Partition function of an Ising spin glass on four fused hexagons

Spins σ = ±1 on sites a to p have H = −ΣJσσ′ over 19 bonds.
J = 1: af, bc, ch, de, ej, fg, gh, gl, hi, ij, in, jk, lm, no
J = −1: ab, cd, kp, mn, op
Bound ln Z at kT = 2.

Bounds are rounded outwards (lower ones down, upper ones up), and the gaps between them come from the printed numbers.

As a trial state, keep only the tree af, bc, cd, ch, de, ej, fg, gl, in, jk, kp, lm, mn, no, op. Correlations multiply along it, with t = tanh(1/2) = 0.4621, so the other bonds' J⟨σσ⟩ are: ab via fglmnopkjedc, −t¹³; gh via lmnopkjedc, t¹¹; hi via cdejkpon, −t⁹; ij via nopk, t⁵. Gibbs–Bogoliubov adds (t⁵ − t⁹ + t¹¹ − t¹³)/T to 16 ln 2 + 15 ln cosh(1/2), so ln Z ≥ 12.902.

If a random tree contains each bond with probability ρ, then H is the mean of tree models with couplings J/ρ, and convexity bounds ln Z from above. With the two trees
af, bc, cd, ch, de, fg, gh, gl, hi, ij, jk, lm, mn, no, op
ab, af, bc, cd, ej, fg, gh, gl, ij, in, jk, kp, lm, mn, no
equally likely, ln Z ≤ 16 ln 2 + 4 ln cosh(1) + 11 ln cosh(1/2) ≤ 14.147. Over all 1,092 spanning trees, ρ is the effective resistance: 194/273 on ch, gh, ij, in; 5/7 on hi; 74/91 on cd, de, ej, gl, lm, mn; 32/39 on ab, af, bc, fg, jk, kp, no, op. That gives 13.925.

Any n sites can hold Σρ ≤ n − 1, and within that limit the best ρ evens out |J|/ρ. The densest part is the whole graph, with Σ|J| = 19 for 15 tree bonds. So ln Z ≤ 16 ln 2 + 15 ln cosh(19/30) ≤ 13.917, whatever the signs.

Splitting Z by the relative signs of some spins merges them into one, which feels the sum of their fields. Each line bounds one branch's ln Z with its own best ρ, after any constant ΣJσσ′/T among the merged spins.
b = d: field −a + e; 15 ln 2 + 13 ln cosh(8/13) + ln cosh(1/2) ≤ 12.838
b = −d: field −a + 2c − e; 15 ln 2 + ln cosh(1) + 13 ln cosh(17/26) ≤ 13.432
b = d = a: field e + f; −1/2 + 14 ln 2 + 12 ln cosh(5/8) + ln cosh(1/2) ≤ 11.530
b = d = −a: field e − f; 1/2 + 14 ln 2 + 12 ln cosh(5/8) + ln cosh(1/2) ≤ 12.530
b = −d = a: field 2c − e + f; −1/2 + 14 ln 2 + ln cosh(1) + 12 ln cosh(2/3) ≤ 12.128
b = −d = −a: field 2c − e − f; 1/2 + 14 ln 2 + ln cosh(1) + 12 ln cosh(2/3) ≤ 13.128
b = d = a = e: field f + j; 13 ln 2 + 11 ln cosh(7/11) + ln cosh(1/2) ≤ 11.223
b = d = a = −e: field f − j; −1 + 13 ln 2 + 11 ln cosh(7/11) + ln cosh(1/2) ≤ 10.223
b = d = −a = e: field −f + j; 1 + 13 ln 2 + 11 ln cosh(7/11) + ln cosh(1/2) ≤ 12.223
b = d = −a = −e: field −f − j; 13 ln 2 + 11 ln cosh(7/11) + ln cosh(1/2) ≤ 11.223
b = −d = a = e: field 2c + f + j; −1 + 13 ln 2 + ln cosh(1) + 5 ln cosh(7/10) + 6 ln cosh(2/3) ≤ 10.826
b = −d = a = −e: field 2c + f − j; 13 ln 2 + ln cosh(1) + 5 ln cosh(7/10) + 6 ln cosh(2/3) ≤ 11.826
b = −d = −a = e: field 2c − f + j; 13 ln 2 + ln cosh(1) + 5 ln cosh(7/10) + 6 ln cosh(2/3) ≤ 11.826
b = −d = −a = −e: field 2c − f − j; 1 + 13 ln 2 + ln cosh(1) + 5 ln cosh(7/10) + 6 ln cosh(2/3) ≤ 12.826
The table sums Z over these branches and those of further splits, giving each its own retuned tree for the lower bound. The spins are picked greedily for the upper bound, in an untimed search. Gaps are relative to ln Z − 16 ln 2, which by enumeration is 2.263.
spins merged | ln Z ≥ | ln Z ≤ | gap | time
bd | 12.952 | 13.872 | 41% | 0.1 s
bda | 12.960 | 13.880 | 41% | 0.2 s
bdae | 12.970 | 13.889 | 41% | 0.5 s
bdaek | 13.020 | 13.848 | 37% | 0.8 s
bdaekp | 13.031 | 13.861 | 37% | 1 s
bdaekpf | 13.055 | 13.879 | 36% | 3 s
bdaekpfh | 13.205 | 13.730 | 23% | 4 s

Of four rings of 6 bonds, abchgf, cdejih and ghinml are frustrated. Enumeration gives the levels −15 (×20), −13 (×116), −11 (×508), −9 (×1500), … and ln Z = 13.353. Bethe's choice ρ = 1 gives 13.373. At other temperatures, without branching, ln Z is bounded as follows.
T | tree ≥ | exact | reweighted ≤
8 | 11.20 | 11.24 | 11.28
4 | 11.55 | 11.68 | 11.84
1 | 17.91 | 18.92 | 20.84
1/2 | 31.80 | 33.10 | 38.79